Frustrating spins 1/2 and 5/2 on a cube

Sites 1, 2, 3, 4 have spin s = 1/2; sites 5, 6, 7, 8 have spin s = 5/2. H = Σ J Sᵢ·Sⱼ over 12 bonds:
J = 1 on 1–6, 2–7, 3–8, 4–5
J = −1 on 1–2, 1–4, 2–3, 3–4
J = x on 5–6, 5–8, 6–7, 7–8
As x rises from 0, bound the first point x* at which the ground state's total spin changes.

Bounds are rounded outwards (lower ones down, upper ones up), and the intercepts and slopes of the states' lines are rounded up. Percentages come from the printed bounds.

Write H = A + xB. For x ≤ 0, Lieb–Mattis applies to the sublattices {1,2,3,4} and {5,6,7,8}, of spins 4×1/2 = 2 and 4×5/2 = 10, so S = 8. Let E be the lowest energy with S = 8, and F that of the other 12 sectors. Certified diagonalization (0.1 s) gives, at x = 0:
S | multiplets | energy ≥ | slope ⟨B⟩ ≤
4 | 360 | −7.220 | 6.262
5 | 316 | −7.289 | 9.242
6 | 244 | −7.380 | 13.503
7 | 168 | −7.472 | 17.755
8 | 104 | −7.581 | 23.219
9 | 56 | −4.795 | 24.130
10 | 24 | −1.934 | 24.721
11 | 7 | 0.999 | 25.001
The 5 sectors left out have energy ≥ −7.154.

Split B into solvable pieces, with S(…) summing spins:
  S(5,7)·S(6,8) ≥ −5×(5 + 1) = −30
So B ≥ −30. By Weyl, F ≥ −7.472 − 30x while E's state at x = 0 gives E ≤ −7.58 + 23.219x, so x* ≥ 0.108/53.219 ≥ 0.00202.

E and F are concave, so they lie above their chords and below their states' lines ⟨A⟩ + x⟨B⟩. The spin holds while one of E's lines is under F's chords, and has changed once one of F's lines is under E's chords. A coarse scan first finds the spin changed at x = 0.5, so start there.
x = 0.5: E ≥ −3.498 with line 0.154 − 7.3x, and F ≥ −20.302 (S = 0) with line −6.322 − 27.957x.
  −7.58 + 23.219x minus F's chord is −0.108 at 0 and 24.3315 at 0.5, so x* ≥ 0.5×0.108/24.4395 ≥ 0.0022.
  −6.322 − 27.957x minus E's chord is 1.259 at 0 and −16.8025 at 0.5, so x* ≤ 0.5×1.259/18.0615 ≤ 0.035.
x = 0.02: E ≥ −7.118 with line −7.578 + 23.081x, and F ≥ −7.186 (S = 4) with line −6.947 − 11.891x.
  −7.58 + 23.219x minus F's chord is −0.108 at 0 and 0.07038 at 0.02, so x* ≥ 0.02×0.108/0.17838 ≥ 0.0121.
  −6.947 − 11.891x minus E's chord is 0.634 at 0 and −0.06682 at 0.02, so x* ≤ 0.02×0.634/0.70082 ≤ 0.0181.
x = 0.015: E ≥ −7.2326 with line −7.5793 + 23.117x, and F ≥ −7.2146 (S = 7) with line −7.4034 + 12.5937x.
  [0, 0.015] is safe: at worst, at 0.015, −7.232 < −7.215.
  −7.5793 + 23.117x minus F's chord is −0.017945 at 0.015 and 0.06904 at 0.02, so x* ≥ 0.015 + 0.005×0.017945/0.086985 ≥ 0.01603.
  −7.4034 + 12.5937x minus E's chord is 0.0181055 at 0.015 and −0.033526 at 0.02, so x* ≤ 0.015 + 0.005×0.0181055/0.0516315 ≤ 0.01676.
x = 0.017: E ≥ −7.1864 with line −7.579 + 23.1027x, and F ≥ −7.1895 (S = 7) with line −7.4031 + 12.5753x.
  −7.5793 + 23.117x minus F's chord is −0.017945 at 0.015 and 0.003189 at 0.017, so x* ≥ 0.015 + 0.002×0.017945/0.021134 ≥ 0.01669.
  −7.4031 + 12.5753x minus E's chord is 0.0181295 at 0.015 and −0.0029199 at 0.017, so x* ≤ 0.015 + 0.002×0.0181295/0.0210494 ≤ 0.01673.

So 0.01669 ≤ x* ≤ 0.01673. The width is 0.24% of the lower end, and Weyl's bound reached 12% of that end. To first order in x, S = 7 would cross at (−7.472 + 7.581)/(23.219 − 17.755) ≈ 0.0199. Classical spins start to cant near 0.0222. Further diagonalization finds a ground state with S = 7 at x = 0.0168; S = 0 at x = 0.5, 1, 1.5 and 2; S = 1 at x = 3; S = 2 at x = 5 and 10.